Lehmann's bounds on two ¹Σ⁺ levels of LiHeH⁴⁺ (line with spacings R and 5R/4, R = 1.25 bohr)

Two electrons move in the continuum around fixed nuclei: He, Li and H lie on a line in that order, with spacings R and 5R/4, where R = 1.25. In atomic units Ĥ = h₁ + h₂ + 1/r₁₂, with h = −∇²/2 − 2/r_He − 3/r_Li − 1/r_H. Energies omit the nuclear repulsion, 6/1.25 + 3/1.5625 + 2/2.8125 ≈ 7.431. The point group is C∞v, of whose rotations about the z axis only multiples of 45° are used to sort the states. In the sector ¹Σ⁺ (totally symmetric), the levels are E₀ ≤ E₁ ≤ …, with each multiplet counted once. Enclose the lowest few together.

Energy bounds are rounded outwards (lower ones and ρ down, upper ones up), and certified gaps are rounded up. The height above E₀ and its percentage come from the printed bounds.

The states of h below −0.87 are counted by the eigenvalues above 1 of its Birman–Schwinger kernel. Expanding that in 1950 Sturmians, with a bound on the rest, shows that eigenvalue number 31 is at most 0.976, so there are only 30: 10×σ + 6×π + 3×δ + φ. Gaussian orbitals |i⟩ approximate those, and 3×σ + 2×π more allow for correlation. Bounds on their residuals prove h ≥ Σ eᵢ|i⟩⟨i| − 0.87(1 − P), where P projects on all 37. These are the main ones used below, with their radius about the centre of charge, their mean inverse distance from each kind of centre (which shows where they sit) and their e:

orbital | √⟨r²⟩ | ⟨1/r_He⟩ | ⟨1/r_Li⟩ | ⟨1/r_H⟩ | e
1σ | 0.603 | 0.89 | 2.93 | 0.62 | −6.790
2σ | 1.23 | 2.09 | 1.03 | 0.42 | −4.443
3σ | 1.71 | 0.48 | 0.90 | 1.22 | −2.963
4σ | 1.9 | 0.70 | 0.70 | 0.56 | −2.194
5σ | 2.4 | 0.73 | 0.60 | 0.37 | −1.883
6σ | 3.0 | 0.41 | 0.56 | 0.58 | −1.512

Without repulsion a configuration has its bare energy, the sum of its e. A state with an electron outside P is only known to lie above −6.790 − 0.87 = −7.660, a ceiling on every bound from these orbitals. Bazley's projection restores part of the repulsion: by Cauchy–Schwarz, 1/r₁₂ is at least the operator that is (Q r₁₂ Q)⁻¹ on a set Q of configurations and 0 elsewhere, so that replacement lowers every level.

Alone in Q, a configuration is lifted by 1/⟨r₁₂⟩, which is less than its true ⟨1/r₁₂⟩, while the others stay at their bare energies. The lowest few are:

sector | configuration | bare | ⟨r₁₂⟩ | bare + 1/⟨r₁₂⟩ | ⟨1/r₁₂⟩
¹Σ⁺ | (1σ)² | −6.790 − 6.790 = −13.580 | 0.7546 | −12.25 | 1.82
¹Σ⁺ | 1σ 2σ | −6.790 − 4.443 = −11.233 | 1.229 | −10.42 | 1.09
¹Σ⁺ | 1σ 3σ | −6.790 − 2.963 = −9.753 | 1.619 | −9.14 | 0.845
¹Σ⁺ | 1σ 4σ | −6.790 − 2.194 = −8.984 | 1.847 | −8.44 | 0.679
¹Σ⁺ | (2σ)² | −4.443 − 4.443 = −8.886 | 1.097 | −7.97 | 1.30
¹Σ⁺ | 1σ 5σ | −6.790 − 1.883 = −8.673 | 2.365 | −8.25 | 0.608
¹Σ⁺ | 1σ 6σ | −6.790 − 1.512 = −8.302 | 2.790 | −7.94 | 0.532

That projection supplies a ρ ≤ Eₙ. Take the lowest n Ritz functions ψ of K correlated Gaussians, with upper bounds λ and residuals r = (Ĥ − λ)ψ. If their matrix of (Ĥ − x)(Ĥ − ρ) has k negative eigenvalues, then at least k levels lie between x and ρ, so Eₙ₋ₖ > x. That is Lehmann's bound. Even with half its kinetic energy, h is certified to stay above −12.1. So with T the electrons' kinetic energy and any s > 0, Ĥ + c ≥ (T + s)/2 for c = 24.2 + s/2. Dividing the product by Ĥ + c gives a weighted bound, in which (ρ + c)μ takes the place of ‖r‖² when x is near λ, for a certified μ ≥ 2⟨r|(T + s)⁻¹|r⟩. For comparison, "one by one" estimates the gap from applying that to single functions from the top down, each taking as its ρ the better of the result for the level above and Bazley's bound on it.

¹Σ⁺ has 13·14/2 (σ⊗σ) + 8·9/2 (π⊗π) + 3·4/2 (δ⊗δ) + 1·2/2 (φ⊗φ) = 134 configurations. With Q made from the lowest orbitals:

orbitals | size of Q | E₀ ≥ | E₁ ≥ | E₂ ≥
1 | 1 | −12.255 | −11.233 | −9.753
2 | 3 | −12.224 | −10.364 | −9.753
3 | 6 | −12.194 | −10.363 | −9.100
5 | 7 | −12.188 | −10.362 | −9.099
8 | 13 | −12.180 | −10.355 | −9.096
13 | 22 | −12.172 | −10.327 | −9.095
18 | 47 | −12.160 | −10.323 | −9.069
30 | 83 | −12.153 | −10.314 | −9.061
33 | 101 | −12.144 | −10.290 | −9.058
37 | 134 | −12.052 | −10.265 | −9.016

Take n = 2, ρ = −9.016, s = 5 and c = 26.7. In brackets is each Ritz value's gap to its weighted lower bound, with both rounded outwards:

K | λ₀ | λ₁ | seconds
8 | −11.853 (0.908) | −10.068 (2.561) | 0.4
16 | −11.912 (0.249) | −10.139 (1.152) | 0.9
32 | −11.925 (0.048) | −10.173 (0.215) | 2.0
64 | −11.9280 (0.0077) | −10.179 (0.028) | 4.6
128 | −11.92847 (0.00076) | −10.1800 (0.0029) | 14
256 | −11.928521 (0.000065) | −10.18012 (0.00027) | 52

At K = 256, the certified gaps compare with the estimates from the matrix's diagonal alone:

level | ‖r‖²/(ρ − λ) | unweighted gap | μ(ρ + c)/(ρ − λ) | weighted gap | one by one
E₀ | 0.498/2.912521 ≈ 0.17 | 0.18 | 1.06×10⁻⁵·17.684/2.912521 ≈ 6.4×10⁻⁵ | 0.000065 | 0.00010
E₁ | 0.527/1.16412 ≈ 0.45 | 0.46 | 1.71×10⁻⁵·17.684/1.16412 ≈ 0.00026 | 0.00027 | 0.00026

level | leading configurations (uncertified) | best enclosure | height above E₀
E₀ | (1σ)² 95% | [−11.928586, −11.928521] | —
E₁ | 1σ 2σ 94% | [−10.18039, −10.18012] | [1.748131, 1.748466] (±0.0096%)